Five protons and five neutrons in the 0f7/2 shell with J = 0 and J = 2 pairing: bounds on the lowest I = 13, T = 0 level

Five protons and five neutrons occupy one j = 7/2 orbit, a finite basis of 16 states, as in the simplest model of ⁵⁰Mn on a ⁴⁰Ca core. In MeV,
H = −n₀ − 0.5 n₂,
where n_J counts the pairs of angular momentum J = 0, …, 7 (isospin 1 for even J, 0 for odd). Bound E, the lowest of the two levels with total spin I = 13 and isospin T = 0.

After allowing for any numerical error, bounds are rounded outwards (lower ones down, upper ones up). Gaps and percentages come from the printed numbers.

⟨H⟩ depends only on the mean n_J ≥ 0, so minimizing it under any conditions that every state obeys bounds E from below. There are 10·9/2 = 45 pairs, so E ≥ 45·(−1) = −45. Written as a sum over pairs, T² fixes Y = n₀ + n₂ + n₄ + n₆ at T(T + 1)/2 + 3·10·8/8 = 30. Likewise I² fixes X = 2 n₁ + 6 n₂ + 12 n₃ + 20 n₄ + 30 n₅ + 42 n₆ + 56 n₇ at I(I + 1) + 10·8·j(j + 1) = 182 + 1260 = 1442. These sum rules give −15.667, at n₀ = 47/3, n₆ = 43/3 and n₇ = 15.

The square of the rank-k multipole operator (k = 2, …, 7) can't be negative. Recoupled into pairs, it is G_k = 10 + 2 Σ R_k(J) n_J ≥ 0, with R_k(J) = −8(−1)^J{7/2 7/2 J; 7/2 7/2 k} (a 6j symbol). The isovector one (k ≥ 1) is G′_k = 30 + 2 (Σ_(J even) − 3 Σ_(J odd)) R_k(J) n_J ≥ 0. The six holes form pairs too. In a channel of w = 2J + 1 (singlet) or 3(2J + 1) (triplet) states, reordering the operators counts h_J = n_J + w(1 − 2·10/16) ≥ 0 of them, so n₀ ≥ 3/4, n₁ ≥ 3/4, n₂ ≥ 15/4, n₃ ≥ 7/4, n₄ ≥ 27/4, n₅ ≥ 11/4, n₆ ≥ 39/4 and n₇ ≥ 15/4. The SO(5) quasi-spin Casimir gives n₀ = [(10 − v)(12 − v)/4 + t(t + 1)]/8 at seniority v and reduced isospin t. State counting allows (v, t) = (6, 0), so n₀ = 3/4.

Of these 22 inequalities the minimum violates 13. Each step imposes the violated one that raises the bound most. Only the closest runners-up are named, and bounds come from the unrounded minima.
1. G′₃ = 30 − (462 n₀ − 858 n₁ + 22 n₂ + 558 n₃ − 202 n₄ − 18 n₅ + 238 n₆ + 294 n₇)/231 is −35.2 there. Imposing G′₃ ≥ 0 gives E ≥ −8.531, at n₁ = 56/69, n₂ ≈ 17.06, n₆ ≈ 12.94 and n₇ = 979/69. In its place, G₇ (which was −21) would give −8.991, n₀ ≤ 3/4 would give −9.452 and G₃ (which was −30) would give −9.654.
2. Imposing n₃ ≥ 7/4 gives E ≥ −6.624, at n₁ = 133/69, n₂ ≈ 13.25, n₃ = 7/4, n₆ ≈ 16.75 and n₇ ≈ 11.32. In its place, n₅ ≥ 11/4 would give −7.926, G′₂ (which was −6.4) would give −8.282 and n₄ ≥ 27/4 would give −8.309.
3. Imposing n₅ ≥ 11/4 gives E ≥ −6.020, at n₁ ≈ 1.41, n₂ ≈ 12.04, n₃ = 7/4, n₅ = 11/4, n₆ ≈ 17.96 and n₇ ≈ 9.09. In its place, G′₂ (which was −10) would give −6.219.
4. Imposing n₄ ≥ 27/4 gives E ≥ −5.813, at n₀ ≈ 1.92, n₂ ≈ 7.79, n₃ = 7/4, n₄ = 27/4, n₅ = 11/4, n₆ ≈ 13.54 and n₇ = 21/2. In its place, G₃ (which was −6.2) would give −5.953.
5. Imposing n₀ ≤ 3/4 gives E ≥ −5.327, at n₀ = 3/4, n₂ = 659/72, n₃ = 7/4, n₄ = 27/4, n₅ = 11/4, n₆ = 961/72 and n₇ = 21/2. In its place, G′₁ (which was −24) would give −5.768.
6. G′₁ = 30 − (126 n₀ − 354 n₁ + 102 n₂ − 234 n₃ + 46 n₄ − 18 n₅ − 42 n₆ + 294 n₇)/63 is −24.1 there. Imposing G′₁ ≥ 0 gives E ≥ −4.011, at n₀ = 3/4, n₁ ≈ 1.75, n₂ = 313/48, n₃ = 7/4, n₄ = 27/4, n₅ = 11/4, n₆ = 767/48 and n₇ ≈ 8.75. In its place, n₁ ≥ 3/4 would give −4.764.
7. G′₂ = 30 + (210 n₀ − 510 n₁ + 98 n₂ − 30 n₃ − 70 n₄ + 330 n₅ − 70 n₆ − 294 n₇)/105 is −2.4 there. Imposing G′₂ ≥ 0 gains nothing, but moves the minimum to n₀ = 3/4, n₁ ≈ 1.28, n₂ = 313/48, n₃ ≈ 2.33, n₄ = 27/4, n₅ = 11/4, n₆ = 767/48 and n₇ ≈ 8.64.
Now all 22 hold, and G′₃ and n₃ ≥ 7/4 are no longer tight. The linear program's multipliers give a certificate, in which no term after the first is negative in this sector. Using Σ n_J = 45,
H = −385/96 + (11/36) h₄ + (5/12) (3/4 − n₀) + (7/128) G′₁ − (7/48) (Y − 30) + (1/96) (X − 1442) ≥ −385/96.
Leaving out one group at a time, the linear program falls to −4.764 without the G′_k, to −4.533 without the hole pairs and to −4.480 without seniority, and can spare the even-rank G_k or the odd-rank G_k.

Trial states in this sector bound E from above. One of greatest G₂, with n_J ≈ 0.75, 0.99, 4.96, 2.26, 8.66, 4.00, 15.62, 7.74, gives E ≤ −3.230. The best I = 13, T = 0 vector in 5 determinants (8 ms), with n_J ≈ 0.75, 0.90, 5.00, 2.34, 8.66, 4.01, 15.59, 7.74, gives E ≤ −3.249. The best vector's excess of 0.762 MeV over −4.011 comes from the certificate's terms (multiplier times value in the unrounded state), led by (11/36)·1.91 for h₄ (77%) and (7/128)·3.24 for G′₁ (23%).

For O of the form a†a†a† (T1) or a†a†a (T2), the three-body terms of O†O + OO† ≥ 0 cancel, which leaves 37 matrix conditions on the n_J, of size ≤ 8. Another minimum of the linear program violates 13, above all T2 at rank 3/2 and isospin 1/2. That one implies 122 n₀ + 7 n₁ − 4 n₂ − 47 n₃ + 44 n₄ + 149 n₅ − 46 n₆ − 21 n₇ ≥ 0, where step 7 has −245, and this cut alone gains nothing. With all 37, a minimum (uncertified) has n_J ≈ 0.75, 0.96, 5.40, 2.17, 8.08, 4.11, 15.76, 7.76.
conditions | E ≥ | gap | time
sum rules | −15.667 | 1242% | <1 ms
linear program | −4.011 | 76% | 2 ms
+ T1 | −3.980 | 73% | 20 ms
+ T2 | −3.453 | 20% | 50 ms
Gaps to the upper bound are shares of the 1 MeV spread of the pair energies. So −3.453 ≤ E ≤ −3.249 MeV, with the lower bound from the T2 row, whose own certificate isn't printed.

Nearby spins have these numbers of levels, two lower bounds and upper bound.
I | levels | linear program | + T1, T2 | E ≤
7 | 11 | −6.053 | −5.491 | −5.079
8 | 6 | −5.573 | −5.138 | −4.466
9 | 8 | −5.386 | −4.905 | −4.549
10 | 4 | −5.178 | −4.645 | −4.026
11 | 4 | −4.948 | −4.357 | −4.002
12 | 2 | −4.282 | −3.792 | −3.249
13 | 2 | −4.011 | −3.453 | −3.249
15 | 1 | −3.407 | −2.648 | −2.624
A further trial vector, of unrestricted spin, puts the lowest T = 0 level at or below −5.397. Run on all 14 possible spins, listed or not, the linear program leaves I ≤ 8 for it, the least bound among the rest being −5.386 at I = 9. Adding T1 and T2 leaves I ≤ 7, the least bound among the rest being −5.138 at I = 8.